Ground-state bootstrap of a ring of double wells with one diagonal

On the whole of ℝ⁴, with ħ = 1, H = ½(p_x² + p_y² + p_z² + p_w²) + V and
  V = −(x² + y² + z² + w²) + 0.25(x⁴ + y⁴ + z⁴ + w⁴) + 0.5(x²w² + x²y² + x²z² + y²z² + z²w²).
Bound the ground energy E₀ on both sides.

Bounds, including derived ones, are rounded outwards (lower ones down, upper ones up). Widths, growth factors and percentages come from the printed numbers, and keep two significant digits.

Expanded, V = 0.25x⁴ + 0.5x²y² + 0.5x²z² + 0.5x²w² + 0.25y⁴ + 0.5y²z² + 0.25z⁴ + 0.5z²w² + 0.25w⁴ − x² − y² − z² − w². The ground state is invariant under w → −w, z → −z, y → −y, x → −x, (y, w) → (w, y) and (x, z) → (z, x). The partial derivatives of V are
  V_x = x³ + xy² + xz² + xw² − 2x
  V_y = x²y + y³ + yz² − 2y
  V_z = x²z + y²z + z³ + zw² − 2z
  V_w = x²w + z²w + w³ − 2w
Stationarity, ⟨[H, O]⟩ = 0, gives
  O = xp_x: ⟨p_x²⟩ = ⟨x⁴⟩ + ⟨x²y²⟩ + ⟨x²z²⟩ + ⟨x²w²⟩ − 2⟨x²⟩
  O = yp_y: ⟨p_y²⟩ = ⟨x²y²⟩ + ⟨y⁴⟩ + ⟨y²z²⟩ − 2⟨y²⟩
So E₀ = ⟨ε⟩, with ε = 0.75x⁴ + 1.5x²y² + 1.5x²z² + 1.5x²w² + 0.75y⁴ + 1.5y²z² + 0.75z⁴ + 1.5z²w² + 0.75w⁴ − 2x² − 2y² − 2z² − 2w².

Every state has ⟨O†O⟩ ≥ 0, and the ground state also has ⟨O†[H, O]⟩ ≥ 0, as O cannot lower its energy. For O = ∂_x + W, with a polynomial W, these are ⟨P⟩ ≥ 0 and ⟨N⟩ ≥ 0, where
  P = xV_x + W² − W_x, N = ½V_xx − 2WV_x + 0.5|∇W|², and likewise in the other variables.

From below:
  O = ∂_x + x: P₁ = x⁴ + x²y² + x²z² + x²w² − x² − 1
  O = ∂_y + 0.4y: P₂ = x²y² + y⁴ + y²z² − 1.84y² − 0.4
  O = ∂_z + z: P₃ = x²z² + y²z² + z⁴ + z²w² − z² − 1
  O = ∂_w + 0.4w: P₄ = x²w² + z²w² + w⁴ − 1.84w² − 0.4
  ε − 0.5P₁ − 0.5P₂ − 0.5P₃ − 0.5P₄ = 0.25x⁴ + 0.5x²y² + 0.5x²z² + 0.5x²w² + 0.25y⁴ + 0.5y²z² + 0.25z⁴ + 0.5z²w² + 0.25w⁴ − 1.5x² − 1.08y² − 1.5z² − 1.08w² + 1.4
This equals −0.97 + 0.16x²y² + 0.16y²z² + 0.16x²w² + 0.16z²w² + vᵀGv, where the positive pivots of G's Gaussian elimination show that it is a sum of squares:
  v = (w², y², x² + z², 1), G = [0.25, 0, 0.17, −0.54; 0, 0.25, 0.17, −0.54; 0.17, 0.17, 0.25, −0.75; −0.54, −0.54, −0.75, 2.37], pivots ≈ 0.25, 0.25, 0.019, 0.024
Hence E₀ ≥ −0.97.

From above:
  O = ∂_x + 2x: N₅ = −4x⁴ − 4x²y² − 4x²z² − 4x²w² + 9.5x² + 0.5y² + 0.5z² + 0.5w² + 1
  O = ∂_y + 1.6y: N₆ = −3.2x²y² − 3.2y⁴ − 3.2y²z² + 0.5x² + 7.9y² + 0.5z² + 0.28
  O = ∂_z + 2z: N₇ = −4x²z² − 4y²z² − 4z⁴ − 4z²w² + 0.5x² + 0.5y² + 9.5z² + 0.5w² + 1
  O = ∂_w + 1.6w: N₈ = −3.2x²w² − 3.2z²w² − 3.2w⁴ + 0.5x² + 0.5z² + 7.9w² + 0.28
  −ε − 0.2N₅ − 0.24N₆ − 0.2N₇ − 0.24N₈ = 0.05x⁴ + 0.068x²y² + 0.1x²z² + 0.068x²w² + 0.018y⁴ + 0.068y²z² + 0.05z⁴ + 0.068z²w² + 0.018w⁴ − 0.24x² − 0.096y² − 0.24z² − 0.096w² − 0.5344
This equals −0.84 + 0.028x²y² + 0.028y²z² + 0.028x²w² + 0.028z²w² + vᵀGv:
  v = (w², y², x² + z², 1), G = [0.018, 0, 0.02, −0.048; 0, 0.018, 0.02, −0.048; 0.02, 0.02, 0.05, −0.12; −0.048, −0.048, −0.12, 0.3056], pivots ≈ 0.018, 0.018, 0.0056, 0.018
Hence E₀ ≤ 0.84.

Give weight 1 to x, y, z and w and weight 2 to each momentum. Both conditions, for all O up to a total weight, and stationarity, for products of two such O, form a semidefinite program in the moments. Its least and greatest ⟨H⟩ bound E₀, and its duals are checked exactly. The width between the bounds is relative to the zero-point energy, E₀ − min V ≈ 2.21.

constraints | free moments | lower | upper | width | seconds
⟨V⟩ with position moments only | 7 | −2.0001 | none | — | 0.04
weight 2, without ⟨O†[H, O]⟩ ≥ 0 | 7 | −0.91 | none | — | 0.1
weight 2 (19 operators) | 7 | −0.91 | 0.81 | 0.78 | 0.09
weight 3 (55 operators) | 18 | 0.180 | 0.55 | 0.17 | 0.4
weight 4 (140 operators) | 39 | 0.20869 | 0.236 | 0.012 | 2
weight 5 (316 operators) | 79 | 0.2092016 | 0.20937 | 7.6×10⁻⁵ | 5
weight 6 (660 operators) | 148 | 0.20920678 | 0.20920826 | 6.7×10⁻⁷ | 35

Trial states give E₀ ≤ 0.267 (Hartree product) and E₀ ≤ 0.20920760 (20 oscillator states a variable). The bootstrap's upper bound passes the first at weight 4.

With constraints left out at weight 5, each bound's distance from the opposite end of the best interval, [0.20920678, 0.20920760], grows by the factor in brackets:

restriction | lower | upper
momenta appear in no product | 0.156 (×8900) | 0.70 (×3000)
no product of two momenta | 0.20869 (×86) | 0.2166 (×45)
⟨O†O⟩ only without momenta | 0.2060 (×530) | 0.223 (×85)
⟨O†O⟩ only to weight 4 | 0.209161 (×7.8) | 0.2157 (×40)
no O of weight 5 acts on x or z | 0.20888 (×55) | 0.223 (×85)

The same constraints bound other means. The further columns are uncertified.

mean of | certified at weight 5 | a loose optimum at weight 2, without ⟨O†[H, O]⟩ ≥ 0 | Hartree product state
x² | [0.50839, 0.50850] | 0.50 | 0.48
y² | [0.70446, 0.70468] | 1.42 | 0.68
x²y² | [0.30594, 0.30605] | 0 within 10⁻⁴ | 0.33
y²w² | [0.51837, 0.51908] | 3.01 | 0.46
x⁴ | [0.70230, 0.70255] | 1.12 | 0.61
p_x² | [0.53163, 0.53171] | 0.50 | 0.54

The covariance of x² and y² is in [−0.05239, −0.05209], so they are anticorrelated. O = y − 0.05x²y − 0.06y³ − 0.05yz² + 0.01yw² has zero mean, ⟨O[H, O]⟩ ≤ 0.3589 and ⟨O²⟩ ≥ 0.5257, so E₁ − E₀ ≤ 0.683 (diagonalization gives 0.679). A Gaussian with variances 0.48, 0.59, 0.48 and 0.59 gives E₀ ≤ 0.354, above the best upper bound by 6.6% of the zero-point energy.